A ground-state mean from energy bounds: a cluster–Ising model on a star with three arms

Each site has a spin ½ with Pauli matrices X, Y, Z, and a string is a product of these. Enclose ⟨O⟩ in any ground state, for
  (a) H = −X₁Z₂Z₃Z₄ − Z₁X₂ − Z₁X₃ − Z₁X₄ + 2X₁X₂ + 2X₁X₃ + 2X₁X₄
    O = −X₁X₂ − X₁X₃ − X₁X₄
  (b) H = −X₁Z₂Z₃Z₄ − Z₁X₂ − Z₁X₃ − Z₁X₄ + Z₁Z₂ + Z₁Z₃ + Z₁Z₄
    O = −Z₁Z₂ − Z₁Z₃ − Z₁Z₄
  (c) H = −X₁Z₂Z₃Z₄ − Z₁X₂ − Z₁X₃ − Z₁X₄ − Z₁Z₂ − Z₁Z₃ − Z₁Z₄
    O = Z₁X₃

Bounds are rounded outwards (lower ones down, upper ones up). Percentages come from the rounded numbers as printed.

(a) For an upper bound, start from the state with Z₁X₂ = Z₁X₃ = Z₁X₄ = X₁Z₂Z₃Z₄ = 1. With c = cos θ and s = sin θ, U = exp(iθG/2) has U†PU = cP + i·sPG if P anticommutes with G. Apply U for
  G = Y₁, c₁ = 3/5, s₁ = 4/5
Only products of the fixed strings have nonzero means in the starting state, so ⟨X₁Z₂Z₃Z₄⟩ = ⟨Z₁X₂⟩ = ⟨Z₁X₃⟩ = ⟨Z₁X₄⟩ = c₁ = 3/5, ⟨X₁X₂⟩ = ⟨X₁X₃⟩ = ⟨X₁X₄⟩ = −s₁ = −4/5. This gives ⟨H⟩ = −3/5 − 3/5 − 3/5 − 3/5 + 2·(−4/5) + 2·(−4/5) + 2·(−4/5) = −36/5 = −7.2.

If K = H + λO has ⟨K⟩ ≥ L in every state, then in a ground state λ⟨O⟩ is at least L minus the trial energy.

For λ = 1/2, K = −X₁Z₂Z₃Z₄ − Z₁X₂ − Z₁X₃ − Z₁X₄ + (3/2)X₁X₂ + (3/2)X₁X₃ + (3/2)X₁X₄. On any set of mutually anticommuting strings P, Σ⟨P⟩² ≤ 1, because the operator Σ⟨P⟩P has the mean Σ⟨P⟩² and squares to that same number. These inequalities can be added with weights. The weighted sets
  3 × {Z₁X₂, X₁X₃}
  3 × {Z₁X₃, X₁X₂}
  1 × {Z₁X₄, X₁X₂}
  1 × {Z₁X₄, X₁X₃}
  1 × {Z₁X₄, X₁X₄}
  3 × {X₁Z₂Z₃Z₄, X₁X₄}
add up to 3⟨X₁Z₂Z₃Z₄⟩² + 3⟨Z₁X₂⟩² + 3⟨Z₁X₃⟩² + 3⟨Z₁X₄⟩² + 4⟨X₁X₂⟩² + 4⟨X₁X₃⟩² + 4⟨X₁X₄⟩² ≤ 12. By Cauchy–Schwarz, with each squared coupling divided by its coefficient in that sum,
  ⟨K⟩² ≤ 12·(1/3 + 1/3 + 1/3 + 1/3 + (9/4)/4 + (9/4)/4 + (9/4)/4) = 145/4,
so ⟨O⟩ ≥ (−√(145/4) + 7.2)/(1/2) ≥ 2.358.

For λ = −1/2, K = −X₁Z₂Z₃Z₄ − Z₁X₂ − Z₁X₃ − Z₁X₄ + (5/2)X₁X₂ + (5/2)X₁X₃ + (5/2)X₁X₄. The weighted sets
  3 × {Z₁X₂, X₁X₃}
  3 × {Z₁X₃, X₁X₂}
  1 × {Z₁X₄, X₁X₂}
  1 × {Z₁X₄, X₁X₃}
  1 × {Z₁X₄, X₁X₄}
  3 × {X₁Z₂Z₃Z₄, X₁X₄}
add up to 3⟨X₁Z₂Z₃Z₄⟩² + 3⟨Z₁X₂⟩² + 3⟨Z₁X₃⟩² + 3⟨Z₁X₄⟩² + 4⟨X₁X₂⟩² + 4⟨X₁X₃⟩² + 4⟨X₁X₄⟩² ≤ 12. By Cauchy–Schwarz,
  ⟨K⟩² ≤ 12·(1/3 + 1/3 + 1/3 + 1/3 + (25/4)/4 + (25/4)/4 + (25/4)/4) = 289/4,
so ⟨O⟩ ≤ (√(289/4) − 7.2)/(1/2) ≤ 2.600.

Hence 2.358 ≤ ⟨O⟩ ≤ 2.600, which is 4.0% of [−3, 3]. Numerically (uncertified) ⟨O⟩ ≈ 2.496.

(b) For an upper bound, start from the state with Z₁X₂ = Z₁X₃ = Z₁X₄ = X₁Z₂Z₃Z₄ = 1. Apply U in turn for
  G = Y₃, c₁ = 15/17, s₁ = −8/17
  G = Y₄, c₂ = 15/17, s₂ = −8/17
  G = Y₂, c₃ = 15/17, s₃ = −8/17
Then ⟨X₁Z₂Z₃Z₄⟩ = c₁c₂c₃ = 3375/4913, ⟨Z₁X₂⟩ = c₃ = 15/17, ⟨Z₁X₃⟩ = c₁ = 15/17, ⟨Z₁X₄⟩ = c₂ = 15/17, ⟨Z₁Z₂⟩ = s₃ = −8/17, ⟨Z₁Z₃⟩ = s₁ = −8/17, ⟨Z₁Z₄⟩ = s₂ = −8/17. This gives ⟨H⟩ = −3375/4913 − 15/17 − 15/17 − 15/17 − 8/17 − 8/17 − 8/17 ≤ −4.7457.

For λ = 1/2, K = −X₁Z₂Z₃Z₄ − Z₁X₂ − Z₁X₃ − Z₁X₄ + (1/2)Z₁Z₂ + (1/2)Z₁Z₃ + (1/2)Z₁Z₄. The weighted sets
  3 × {Z₁X₂, Z₁Z₂}
  3 × {Z₁X₃, Z₁Z₃}
  3 × {Z₁X₄, Z₁Z₄}
  1 × {X₁Z₂Z₃Z₄, Z₁Z₂}
  1 × {X₁Z₂Z₃Z₄, Z₁Z₃}
  1 × {X₁Z₂Z₃Z₄, Z₁Z₄}
add up to 3⟨X₁Z₂Z₃Z₄⟩² + 3⟨Z₁X₂⟩² + 3⟨Z₁X₃⟩² + 3⟨Z₁X₄⟩² + 4⟨Z₁Z₂⟩² + 4⟨Z₁Z₃⟩² + 4⟨Z₁Z₄⟩² ≤ 12. By Cauchy–Schwarz,
  ⟨K⟩² ≤ 12·(1/3 + 1/3 + 1/3 + 1/3 + (1/4)/4 + (1/4)/4 + (1/4)/4) = 73/4,
so ⟨O⟩ ≥ (−√(73/4) + 4.7457)/(1/2) ≥ 0.947.

For λ = −1, K = −X₁Z₂Z₃Z₄ − Z₁X₂ − Z₁X₃ − Z₁X₄ + 2Z₁Z₂ + 2Z₁Z₃ + 2Z₁Z₄. The weighted sets
  3 × {Z₁X₂, Z₁Z₂}
  3 × {Z₁X₃, Z₁Z₃}
  3 × {Z₁X₄, Z₁Z₄}
  1 × {X₁Z₂Z₃Z₄, Z₁Z₂}
  1 × {X₁Z₂Z₃Z₄, Z₁Z₃}
  1 × {X₁Z₂Z₃Z₄, Z₁Z₄}
add up to 3⟨X₁Z₂Z₃Z₄⟩² + 3⟨Z₁X₂⟩² + 3⟨Z₁X₃⟩² + 3⟨Z₁X₄⟩² + 4⟨Z₁Z₂⟩² + 4⟨Z₁Z₃⟩² + 4⟨Z₁Z₄⟩² ≤ 12. By Cauchy–Schwarz,
  ⟨K⟩² ≤ 12·(1/3 + 1/3 + 1/3 + 1/3 + 4/4 + 4/4 + 4/4) = 52,
so ⟨O⟩ ≤ (√52 − 4.7457) ≤ 2.466.

Hence 0.947 ≤ ⟨O⟩ ≤ 2.466, which is 25% of [−3, 3]. Numerically ⟨O⟩ ≈ 1.560.

(c) For an upper bound, start from the state with Z₁X₂ = Z₁X₃ = Z₁X₄ = X₁Z₂Z₃Z₄ = 1. Apply U in turn for
  G = Y₃, c₁ = 15/17, s₁ = 8/17
  G = Y₄, c₂ = 15/17, s₂ = 8/17
  G = Y₂, c₃ = 15/17, s₃ = 8/17
Then ⟨X₁Z₂Z₃Z₄⟩ = c₁c₂c₃ = 3375/4913, ⟨Z₁X₂⟩ = c₃ = 15/17, ⟨Z₁X₃⟩ = c₁ = 15/17, ⟨Z₁X₄⟩ = c₂ = 15/17, ⟨Z₁Z₂⟩ = s₃ = 8/17, ⟨Z₁Z₃⟩ = s₁ = 8/17, ⟨Z₁Z₄⟩ = s₂ = 8/17. This gives ⟨H⟩ = −3375/4913 − 15/17 − 15/17 − 15/17 − 8/17 − 8/17 − 8/17 ≤ −4.7457.

For λ = 1, K = −X₁Z₂Z₃Z₄ − Z₁X₂ − Z₁X₄ − Z₁Z₂ − Z₁Z₃ − Z₁Z₄. The weighted sets
  1 × {Z₁X₂, Z₁Z₂}
  1 × {Z₁X₄, Z₁Z₄}
  1 × {X₁Z₂Z₃Z₄, Z₁Z₃}
add up to ⟨X₁Z₂Z₃Z₄⟩² + ⟨Z₁X₂⟩² + ⟨Z₁X₄⟩² + ⟨Z₁Z₂⟩² + ⟨Z₁Z₃⟩² + ⟨Z₁Z₄⟩² ≤ 3. By Cauchy–Schwarz,
  ⟨K⟩² ≤ 3·(1 + 1 + 1 + 1 + 1 + 1) = 18,
so ⟨O⟩ ≥ (−√18 + 4.7457) ≥ 0.503.

For λ = −4, K = −X₁Z₂Z₃Z₄ − Z₁X₂ − 5Z₁X₃ − Z₁X₄ − Z₁Z₂ − Z₁Z₃ − Z₁Z₄. The weighted sets
  2 × {Z₁X₂, Z₁Z₂}
  8 × {Z₁X₃, Z₁Z₃}
  2 × {Z₁X₄, Z₁Z₄}
  1 × {X₁Z₂Z₃Z₄, Z₁Z₂}
  1 × {X₁Z₂Z₃Z₄, Z₁Z₄}
add up to 2⟨X₁Z₂Z₃Z₄⟩² + 2⟨Z₁X₂⟩² + 8⟨Z₁X₃⟩² + 2⟨Z₁X₄⟩² + 3⟨Z₁Z₂⟩² + 8⟨Z₁Z₃⟩² + 3⟨Z₁Z₄⟩² ≤ 14. By Cauchy–Schwarz,
  ⟨K⟩² ≤ 14·(1/2 + 1/2 + 25/8 + 1/2 + 1/3 + 1/8 + 1/3) = 455/6,
so ⟨O⟩ ≤ (√(455/6) − 4.7457)/4 ≤ 0.991.

Hence 0.503 ≤ ⟨O⟩ ≤ 0.991, which is 24% of [−1, 1]. Numerically ⟨O⟩ ≈ 0.846.